Does a stack of three dielectric layers reflect at every angle up to 90°?

An infinite stack of period 1 has thicknesses d = 0.5, 0.4 and 0.1 and permittivities ε = 20, 2 and 16. Let ν be the period over the vacuum wavelength, and λ = (2πν)². Light that has angle θ in vacuum obeys −(p u′)′ = λ w u, with p = 1 and w = ε − sin²θ for TE waves, or p = 1/ε and w = 1 − sin²θ/ε for TM waves. The first gap runs from ν₁ to ν₂. Is any frequency in it for both polarizations and all θ ≤ 90°?

Bounds are rounded outwards (lower ones down, upper ones up). Percentages come from the printed numbers.

As θ grows w falls, so by min–max every edge rises, and only ν₂ at 0° and ν₁ at 90° matter. At 0° the two polarizations have the same bands, so start there with TE. The edges are the two lowest antiperiodic eigenvalues λⱼ = 1/xⱼ, and by Hadamard's theorem the period's transfer matrix has (2 + tr T)/4 = Π(1 − λxⱼ). A layer with r = d/p, m = wd and φ² = λrm multiplies (u, pu′) by [[cos φ, r sin φ/φ], [−λm sin φ/φ, cos φ]]. The running product T is a power series with exact rational coefficients, shown here cut short and rounded:

through layer | r | m | T₁₁ | T₁₂ | T₂₁ | T₂₂
1 | 0.5 | 10 | 1 − 2.5λ + 1.0417λ² | 0.5 − 0.41667λ | −10λ + 8.3333λ² | 1 − 2.5λ + 1.0417λ²
2 | 0.4 | 0.8 | 1 − 6.66λ + 4.9926λ² | 0.9 − 1.518λ | −10.8λ + 11.976λ² | 1 − 3.06λ + 1.8006λ²
3 | 0.1 | 1.6 | 1 − 7.82λ + 6.7529λ² | 1 − 1.8987λ | −12.4λ + 23.539λ² | 1 − 4.58λ + 4.5137λ²

The full, unrounded product has
(2 + tr T)/4 ≈ 1 − 3.1 λ + 2.81663 λ² − 0.984582 λ³ + 0.181802 λ⁴ − 0.0207756 λ⁵ + …

The xⱼ are the Green's operator's eigenvalues, all positive, and Newton's identities give its traces sₙ = Σ xⱼⁿ:
s₁ = Σr Σm/4 = 1×12.4/4 = 3.1
s₂ ≈ 3.1 s₁ − 2.81663 × 2 ≈ 3.97674
s₃ ≈ 3.1 s₂ − 2.81663 s₁ + 0.984582 × 3 ≈ 6.55009
s₄ ≈ 3.1 s₃ − 2.81663 s₂ + 0.984582 s₁ − 0.181802 × 4 ≈ 11.4293
s₅ ≈ 3.1 s₄ − 2.81663 s₃ + 0.984582 s₂ − 0.181802 s₁ + 0.0207756 × 5 ≈ 20.4374

Since x₁ ≤ s₁, ν₁ ≥ 0.0903 (Lyapunov, Krein). The ratio sₙ/sₙ₋₁ bounds x₁ from below, being a weighted mean of the xⱼ. Likewise the roots of (s₃ − xs₂)(s₅ − xs₄) = (s₄ − xs₃)² are Ritz values, and bound x₁ and x₂ from below. From these s₂ to s₅, x² − 2.5165x + 1.2709 ≈ 0, so x₁ ≥ 1.8170 and x₂ ≥ 0.699. Each leaves less of s₅ for the other: x₁⁵ + x₂⁵ ≤ s₅, with x₂ ≤ x₁, gives x₁ ≤ 1.8255 and x₂ ≤ 0.913. The exact traces confirm all four. Without rounding, in terms of ν = 1/(2π√x), and ending at other traces, against a true gap of about 0.06151 (uncertified, from the roots of 2 + tr T):

last trace | ν₁ | ν₂ | share of the gap proved
1 | ≥ 0.0903 | ≥ 0.127 | none
2 | [0.112, 0.141] | ≥ 0.134 | none
3 | [0.1163, 0.1241] | ≥ 0.140 | 25.8%
4 | [0.1173, 0.1197] | [0.149, 0.282] | 47.6%
5 | [0.11779, 0.11807] | [0.166, 0.191] | 77.9%
6 | [0.117869, 0.117890] | [0.1765, 0.1810] | 95.3%
7 | [0.1178755, 0.1178770] | [0.17888, 0.17964] | 99.2%
8 | [0.1178759, 0.1178761] | [0.17930, 0.17943] | 99.9%
9 | [0.1178760, 0.1178761] | [0.179373, 0.179396] | 99.98%

For TM at 90°:

through layer | r | m | T₁₁ | T₁₂ | T₂₁ | T₂₂
1 | 10 | 0.475 | 1 − 2.375λ + 0.94010λ² | 10 − 7.9167λ | −0.475λ + 0.37604λ² | 1 − 2.375λ + 0.94010λ²
2 | 0.8 | 0.2 | 1 − 2.835λ + 1.4421λ² | 10.8 − 10.638λ | −0.675λ + 0.894375λ² | 1 − 4.455λ + 2.7678λ²
3 | 1.6 | 0.09375 | 1 − 3.99λ + 3.1137λ² | 12.4 − 18.616λ | −0.76875λ + 1.2131λ² | 1 − 5.5425λ + 4.1255λ²

The full, unrounded product has
(2 + tr T)/4 ≈ 1 − 2.383125 λ + 1.80981 λ² − 0.540014 λ³ + 0.0856088 λ⁴ − 0.00840986 λ⁵ + …

s₁ = Σr Σm/4 = 12.4×0.76875/4 = 2.383125
s₂ ≈ 2.383125 s₁ − 1.80981 × 2 ≈ 2.05966
s₃ ≈ 2.383125 s₂ − 1.80981 s₁ + 0.540014 × 3 ≈ 2.21547
s₄ ≈ 2.383125 s₃ − 1.80981 s₂ + 0.540014 s₁ − 0.0856088 × 4 ≈ 2.49663
s₅ ≈ 2.383125 s₄ − 1.80981 s₃ + 0.540014 s₂ − 0.0856088 s₁ + 0.00840986 × 5 ≈ 2.89048

From these s₂ to s₅, x² − 1.8050x + 0.72941 ≈ 0, so x₁ ≥ 1.1942 and x₂ ≥ 0.610. Then x₁ ≤ 1.2292 and x₂ ≤ 0.857. The exact traces confirm all four. Without rounding, in terms of ν = 1/(2π√x), and ending at other traces, against a true gap of about 0.03999:

last trace | ν₁ | ν₂ | share of the gap proved
1 | ≥ 0.103 | ≥ 0.145 | none
2 | [0.132, 0.172] | ≥ 0.157 | none
3 | [0.139, 0.154] | ≥ 0.159 | 12.5%
4 | [0.1419, 0.1492] | [0.163, 0.358] | 34.5%
5 | [0.1435, 0.1457] | [0.171, 0.204] | 63.3%
6 | [0.14422, 0.14447] | [0.1811, 0.1868] | 91.6%
7 | [0.144312, 0.144335] | [0.18380, 0.18466] | 98.7%
8 | [0.1443206, 0.1443226] | [0.18423, 0.18437] | 99.8%
9 | [0.1443213, 0.1443216] | [0.184300, 0.184320] | 99.97%

So ν₁ at 90° lies in [0.1443213, 0.1443216] for TM, and nine traces likewise put it in [0.12126, 0.12127] for TE, against [0.179373, 0.179396] for ν₂ at 0°. Hence 0.1443216 < ν < 0.179373 is in the gap throughout, which is 57% of the gap proved at 0°.